Moment hierarchy for a compass-type model on the J₁–J₂ hyperoctagon lattice, K = (1, 0.6)

Spins 1/2 with Pauli matrices σ = (X, Y, Z) sit on the infinite J₁–J₂ hyperoctagon lattice. Its 3D cell has four sites (A1 to A4), and A2(0,0,−1) is A2 shifted by (0,0,−1) cells. Each cell's 18 bonds form two symmetry classes:
class 1, K₁ = 1: x-bonds A1–A2(0,0,−1), A1–A3, A1–A4(0,1,0), A2–A3, A2–A4(−1,0,0), A3–A4 (first neighbours, making a connected net)
class 2, K₂ = 0.6: y-bonds A1–A2, A1–A2(1,1,0), A1–A3(0,1,0), A1–A3(0,0,−1), A1–A4, A1–A4(−1,0,−1), A2–A3(−1,0,0), A2–A3(0,0,1), A2–A4, A2–A4(0,1,1), A3–A4(−1,0,0), A3–A4(0,1,0) (second neighbours, making separate nets)
H = Σ K σᵞᵢσᵞⱼ counts each bond once. Here γ is the bond's own axis. Bound the ground-state energy per site, e.

Bounds and proved ranges are rounded outwards (lower ends down, upper ends up), and a tiny safety margin can shift even round values. Gaps and percentages come from the printed numbers.

Let k₁, k₂ be the means of ⟨σᵞσᵞ⟩ over each class. Then e = 1.5 k₁ + 1.8 k₂. Squares give a first bound. Products are symmetrized, so that anticommuting strings cancel, and a string outside H is bounded by ±1.
Call A1 site 0 and A3, A2(0,0,−1), A4(0,1,0), A2, A4, A3(0,1,0), A3(0,0,−1), A2(1,1,0), A4(−1,0,−1) sites 1 to 9, with T₁ = X₀X₁+X₀X₂+X₀X₃ and T₂ = Y₀Y₄+Y₀Y₅+Y₀Y₆+Y₀Y₇+Y₀Y₈+Y₀Y₉. For V = 4.17 + T₁ + 0.56 T₂,
  0 ≤ V² = 17.3889 + 8.34 T₁ + 4.6704 T₂ + T₁² + 1.12 T₁T₂ + 0.3136 T₂².
On average T₁ = 3k₁, T₂ = 6k₂, T₁² ≤ 9, T₁T₂ = 0 and T₂² ≤ 30 + 6k₂, so 25.02 k₁ + 29.904 k₂ ≥ −35.7969.
Multiplying by 0.05995 gives e ≥ −2.14603 + R, with the remainder R = 0.00006 k₁ + 0.00726 k₂ (rounded away from zero). Since k₁ ≥ −1 and k₂ ≥ −1, R ≥ −0.00732. So e ≥ −2.1534.

Any state bounds e from above. These repeat a unit along the given cell vectors, perhaps with commuting or disjoint gates on top, so that interval arithmetic can evaluate them on the infinite lattice.
optimized unit | repeated by | e ≤
eight unentangled spins | (1,1,0) (1,0,1) (0,1,1) | −1.5 + 10⁻⁶
eight spins with 36 commuting gates exp(−iθSᶻSᶻ), one a bond, in local axes | (1,1,0) (1,0,1) (0,1,1) | −1.5804
one 16-site cluster | (1,2,1) (1,0,1) (1,0,−1) | −1.5384
one 16-site cluster joined by four 4-site gates | (1,2,1) (1,0,1) (1,0,−1) | −1.5565

The matrix ⟨P†Q⟩ over any list of operators is positive semidefinite in every state. A ground state averaged over symmetries keeps its energy, so entries can be equated under translations and 24 point operations, and many vanish or coincide by spin symmetries and time reversal. Optimizing over the remaining entries, or moments, is a semidefinite program, whose dual certificate is verified in interval arithmetic. The list is centred on A1, with 1 included, and reach is the sum of an operator's sites' distances from the centre, in bonds. For example, with A1, A3, A2, A2(0,0,−1) as sites 0 to 3, the matrix's real part includes
P \ Q | X₀ | X₁ | X₃ | iZ₀Y₂
X₀ | 1 | k₁ | k₁ | k₂
X₁ | k₁ | 1 | ⟨X₁X₃⟩ | 0
X₃ | k₁ | ⟨X₁X₃⟩ | 1 | 0
iZ₀Y₂ | k₂ | 0 | 0 | 1

rung | operators added (how many) | moments | e ≥ | relative gap to −1.5804 | uncertified k₁, k₂ | seconds
1 | X, Y, Z to reach 1 (30); H's own bond strings to reach 1 (9) | 15 | −1.8329 | 16% | −0.86, −0.30 | <0.1
2 | X, Y, Z to reach 3 (387); H's own bond strings to reach 4 (126) | 535 | −1.7893 | 13% | −0.89, −0.25 | 0.8
3 | other Pauli strings on bonds to reach 2 (168) | 904 | −1.6036 | 1.5% | −0.93, −0.12 | 1
4 | other Pauli strings on bonds to reach 4 (1008) | 3931 | −1.6018 | 1.4% | −0.93, −0.11 | 30

Starting from rung 3's −1.6036, each group of operators is either dropped or extended by one shell, and the extensions' gains were used to choose rung 4:
operators | e ≥ if dropped | next reach (how many) | moments | e ≥ if extended
X, Y, Z | −1.6308 | not run | – | –
H's own bond strings | −1.6036 | 5 (288) | 1558 | −1.6036
other Pauli strings on bonds | −1.7893 | 3 (552) | 2416 | −1.6019
Dropping other Pauli strings on bonds costs most, 0.1857 or 800% of that rung's gap. Of the extensions that were run, that of other Pauli strings on bonds gains most, 0.0017 or 7.3% of that rung's gap.

Rung 4 raises the −2.1534 worked out above to −1.6018, with a separate certificate that isn't printed. So −1.6018 ≤ e ≤ −1.5804, which is 0.0804 to 0.1018 below the unentangled state's −1.5. Diagonalizing 16 sites with periods (1,1,2) (1,−1,0) (0,1,−1) gives an uncertified −1.5680, which the upper bound rules out for the infinite lattice. Minimizing and maximizing a mean under rung 3 and e ≤ −1.5804 bounds it too.
symmetry-averaged mean | rung 4, uncertified | best trial state | proved range
k₁ | −0.931 | −0.953 | −0.981 to −0.839
k₂ | −0.114 | −0.084 | −0.179 to −0.060

At other values of K₂, rung 3 and a state with commuting gates, its repeating unit and angles chosen afresh for each row, give these bounds, beside the rung's uncertified means:
K₂ | e ≥ | e ≤ | relative gap | k₁ | k₂
0 | −1.5001 | −1.4999 | 0.013% | −1.00 | 0.00
0.2 | −1.5116 | −1.5096 | 0.13% | −0.99 | −0.04
0.4 | −1.5459 | −1.5371 | 0.57% | −0.97 | −0.08
0.8 | −1.6883 | −1.6371 | 3.1% | −0.86 | −0.17
1 | −1.8064 | −1.7055 | 5.9% | −0.76 | −0.22
1.4 | −2.1200 | −1.7773 | 19% | −0.60 | −0.29